Cutting a C₁₃H₁₃ radical with one hexagon into fragments: lower bounds in the Hubbard model

The molecule is C₁₃H₁₃, with the SMILES [CH2]C(=C)C=C1C=CC(C=C)=CC1=C. Its 13 carbons, numbered in that order, have one π orbital each, and the 13 bonds are 1–2–3, 4–5–…–10, 11–12–13, 2–4, 5–12 and 8–11. The Hamiltonian is H = −t Σ hᵢⱼ + U Σ nᵢ↑nᵢ↓, where hᵢⱼ = Σσ (c†ᵢσ cⱼσ + h.c.) hops along a bond. Here t = 1 and U = 3, so energies are in units of t.

We bound E₀, the lowest energy of this finite lattice model with 13 π electrons, using interacting pieces of at most six atoms.

Bounds are rounded outwards (lower ones down, upper ones up), unless marked “about”. Gaps and percentages come from the printed numbers.

From above, the best determinant found gives −7.540 and a matrix-product state of bond dimension 200 gives E₀ ≤ −8.674, with a hopping energy of −13.5. For a lower bound, put xᵢ = nᵢ − 1 and qᵢ = xᵢ²/2. Since Σxᵢ = 0, the on-site terms equal 3Σqᵢ. If H is cut into pieces, E₀ is at least the sum of their lowest eigenvalues, each taken over all electron numbers N and spins S (Anderson's bound).

Start with the bonds. Each term is shared equally among those of the 13 pieces that contain it. Like pieces share a row.

piece | how many | N, S | energy ≥
−h₁₂ + 3q₁ + q₂ | 3 | 2, 0 | −1.2361
−h₂₄ + q₂ + (3/2)q₄ | 7 | 2, 0 | −1.4704
−h₅,₁₂ + q₅ + q₁₂ | 1 | 2, 0 | −1.5616
−h₆₇ + (3/2)(q₆ + q₇) | 1 | 2, 0 | −1.3861
−h₉,₁₀ + (3/2)q₉ + 3q₁₀ | 1 | 2, 0 | −1.1697

So E₀ ≥ −3×1.2361 − 7×1.4704 − 1.5616 − 1.3861 − 1.1697 = −18.1185. The pieces' ground states disagree: ⟨q₁₂⟩ is 0.138 in {12, 13} but 0.189 in {5, 12} (the symmetry-averaged trial state has 0.156). Moving a little of a term to the piece where it contributes the higher energy raises the sum.

The next table tunes the shares, then adds a free-electron piece that spans the whole graph (its minimum is −Σ|one-electron levels|), and then lets overlapping pieces trade terms Sᵢ·Sⱼ, xᵢxⱼ and longer hops that cancel in the sum. A piece that lies inside a larger one is dropped. A linking piece is a bond that those rings miss, with its neighbours if that makes at most six.

pieces | how many | atoms in each | equal | tuned | free piece | trades | gap/hopping energy | seconds
bonds | 13 | 2 | −18.119 | −18.019 | −13.185 | −13.185 | 33% | 2.0
stars (an atom and its neighbours) | 9 | 3–4 | −10.941 | −9.735 | −9.735 | −9.673 | 7.4% | 2.8
connected triples | 17 | 3 | −12.314 | −11.360 | −10.986 | −10.917 | 17% | 5.8
hexagons with linking pieces | 5 | 4–6 | −10.530 | −9.351 | −9.351 | −9.227 | 4.1% | 9.9
connected sets of four | 23 | 4 | −12.185 | −9.695 | −9.695 | −9.401 | 5.4% | 14
bonds with all their neighbours | 9 | 4–6 | −10.954 | −9.373 | −9.373 | −9.146 | 3.5% | 18

For the bonds with all their neighbours, the three steps remove 69%, 0% and 10% of the equal shares' gap. Without the free piece, the tuned bonds do worse than simply dropping U, which gives about −15.68.

Here is a whole certificate on the hexagons with linking pieces, with the shares from the column “tuned” rounded. A piece's slack is its mean in the trial state less its bound.

piece | copies | N, S | energy ≥ | slack
−(h₁₂ + h₂₃) − 0.95h₂₄ − 0.2h₄₅ + 3(q₁ + q₃) + 3.05q₂ + 1.7q₄ − 0.25q₅ | 1 | 4, 1 or 6, 1 | −2.141 | 0.093
−0.05h₂₄ − 0.8h₄₅ − 0.6h₅₆ − 0.5h₅,₁₂ − 0.05q₂ + 1.3q₄ + 3.4q₅ + 0.1q₆ | 1 | 4, 1 or 6, 1 | −1.390 | 0.193
−0.4h₅₆ + 0.05h₅,₁₂ − h₆₇ − 0.65h₇₈ − 0.55h₈,₁₁ − 0.25h₁₁,₁₂ − 0.05q₅ + 2.9q₆ + 3.1q₇ + q₈ + 2.2q₁₁ − 0.1q₁₂ | 1 | 6, 0 | −2.048 | 0.185
−0.55h₅,₁₂ − 0.75h₁₁,₁₂ − h₁₂,₁₃ − 0.1q₅ + 0.3q₁₁ + 3.1q₁₂ + 3q₁₃ | 1 | 3, 1/2 or 5, 1/2 | −1.678 | 0.132
−0.35h₇₈ − (h₈₉ + h₉,₁₀) − 0.45h₈,₁₁ − 0.1q₇ + 2q₈ + 3(q₉ + q₁₀) + 0.5q₁₁ | 1 | 5, 1/2 | −2.137 | 0.117

So E₀ ≥ −2.141 − 1.390 − 2.048 − 1.678 − 2.137 = −9.394. The slacks add up to 0.720, which is this certificate's gap, and 27% of that lies in the piece on {2, 4, 5, 6, 12}. The best entry in the table of all the cuts gives −9.146 ≤ E₀ ≤ −8.674.